Temple and Lehmann bounds for a Coulomb centre inside an attractive shell in the g wave

In the continuum in three dimensions, H = −½∇² + V(r) in atomic units, with V(r) = −1/r − e^(−(r − 6)²). Bound the lowest level E with ℓ = 4, using N-term polynomials in r times r⁵ e^(−0.8r) or in r² times r⁵ e^(−0.07r²) as reduced radial functions. Errors are relative to the binding energy.

Bounds are rounded outwards (lower ones down, upper ones up), and Temple's parameter ρ is rounded down. Errors and the gap come from the printed numbers.

Temple's bound, E ≥ ⟨H⟩ − σ²/(ρ − ⟨H⟩) with σ² = ⟨H²⟩ − ⟨H⟩², follows from (H − E)(H − ρ) ≥ 0. It needs a ρ above ⟨H⟩ and no higher than the rest of this sector's spectrum. A validated node count allows ρ = −0.02. For reference, node counting gives −0.35728 < E < −0.35727. The tables give the N-term Ritz upper bound, that state's variance and Temple bound, and Lehmann's lower bound. Brackets give errors from the middle of the node count's interval.

For u = r⁵ e^(−0.8r), Hu/u = 3/r − 0.32 − e^(−(r − 6)²). ⟨1/r⟩ = 4/25 = 0.16 and ⟨e^(−(r − 6)²)⟩ ≈ 0.329939, so ⟨H⟩ ≈ −0.169939. The square is 9/r² − 1.92/r + 0.1024 − 6e^(−(r − 6)²)/r + 0.64e^(−(r − 6)²) + e^(−2(r − 6)²), so ⟨H²⟩ ≈ 0.256000 − 0.307200 + 0.102400 − 0.331918 + 0.211161 + 0.240709 ≈ 0.171152 and σ² ≈ 0.142273. Temple subtracts 0.142273/0.149939 ≈ 0.9489.
With u normalized and ru added, the matrices of 1, H and H² are S ≈ [[1, 6.875], [6.875, 51.5625]], H ≈ [[−0.169939, −1.19228], [−1.19228, −7.54952]] and G ≈ [[0.171152, 0.938031], [0.938031, 5.55511]]. From the unrounded entries, Ritz's equation is λ² − 0.0190522λ − 0.0322504 ≈ 0. Lehmann's bound, the best Temple bound in the span, is the root below ρ of det(G − ρH − λ(H − ρS)), here λ² + 0.183276λ − 0.523758 ≈ 0.
N | Ritz | its σ² | its Temple bound | Lehmann
1 | −0.16993 (52%) | 0.14227 | −1.119 (213%) | −1.119 (213%)
2 | −0.17031 (52%) | 0.13475 | −1.067 (199%) | −0.822 (130%)
3 | −0.235 (34%) | 0.1096 | −0.745 (109%) | −0.730 (104%)
4 | −0.268 (25%) | 0.137 | −0.821 (130%) | −0.725 (103%)
6 | −0.291 (19%) | 0.0920 | −0.631 (77%) | −0.601 (68%)
8 | −0.31186 (13%) | 0.1089 | −0.685 (92%) | −0.563 (58%)
At N = 8 (2.0 s), the Ritz state's innermost 1% of probability carries 34% of σ², and its outermost 1% carries 2%.

For u = r⁵ e^(−0.07r²), Hu/u = −1/r + 0.77 − 0.0098r² − e^(−(r − 6)²). ⟨1/r⟩ = 128√14/(1575√π) ≈ 0.171561, ⟨r²⟩ = 275/7 ≈ 39.2857 and ⟨e^(−(r − 6)²)⟩ ≈ 0.471336, so ⟨H⟩ ≈ −0.257897. The square is 1/r² − 1.54/r + 0.5929 + 0.0196r − 0.015092r² + 0.00009604r⁴ + 2e^(−(r − 6)²)/r − 1.54e^(−(r − 6)²) + 0.0196r²e^(−(r − 6)²) + e^(−2(r − 6)²), so ⟨H²⟩ ≈ 0.0311 − 0.2642 + 0.5929 + 0.1201 − 0.5929 + 0.1752 + 0.1588 − 0.7259 + 0.3364 + 0.3533 ≈ 0.1848 and σ² ≈ 0.1183. Temple subtracts 0.1183/0.2379 ≈ 0.4973.
Adding r²u gives S ≈ [[1, 39.2857], [39.2857, 1823.98]], H ≈ [[−0.257897, −10.9156], [−10.9156, −388.813]] and G ≈ [[0.184827, 6.43321], [6.43321, 254.983]]. From the unrounded entries, Ritz's equation is λ² + 0.00556336λ − 0.0672659 ≈ 0. Lehmann's is λ² + 0.202120λ − 0.308087 ≈ 0.
N | Ritz | its σ² | its Temple bound | Lehmann
1 | −0.2578 (28%) | 0.1183 | −0.756 (112%) | −0.756 (112%)
2 | −0.262 (27%) | 0.1067 | −0.703 (97%) | −0.666 (86%)
3 | −0.303 (15%) | 0.0790 | −0.583 (63%) | −0.580 (62%)
4 | −0.330 (7.6%) | 0.0606 | −0.526 (47%) | −0.515 (44%)
6 | −0.335 (6.2%) | 0.0509 | −0.497 (39%) | −0.484 (35%)
8 | −0.3501 (2.0%) | 0.0250 | −0.426 (19%) | −0.423 (18%)
At N = 8 (1.6 s), the Ritz state's innermost 1% of probability carries 18% of σ², and its outermost 1% carries 7%.

With ρ = −0.02, the tables give at best −0.423 ≤ E ≤ −0.3501, a gap of 20%.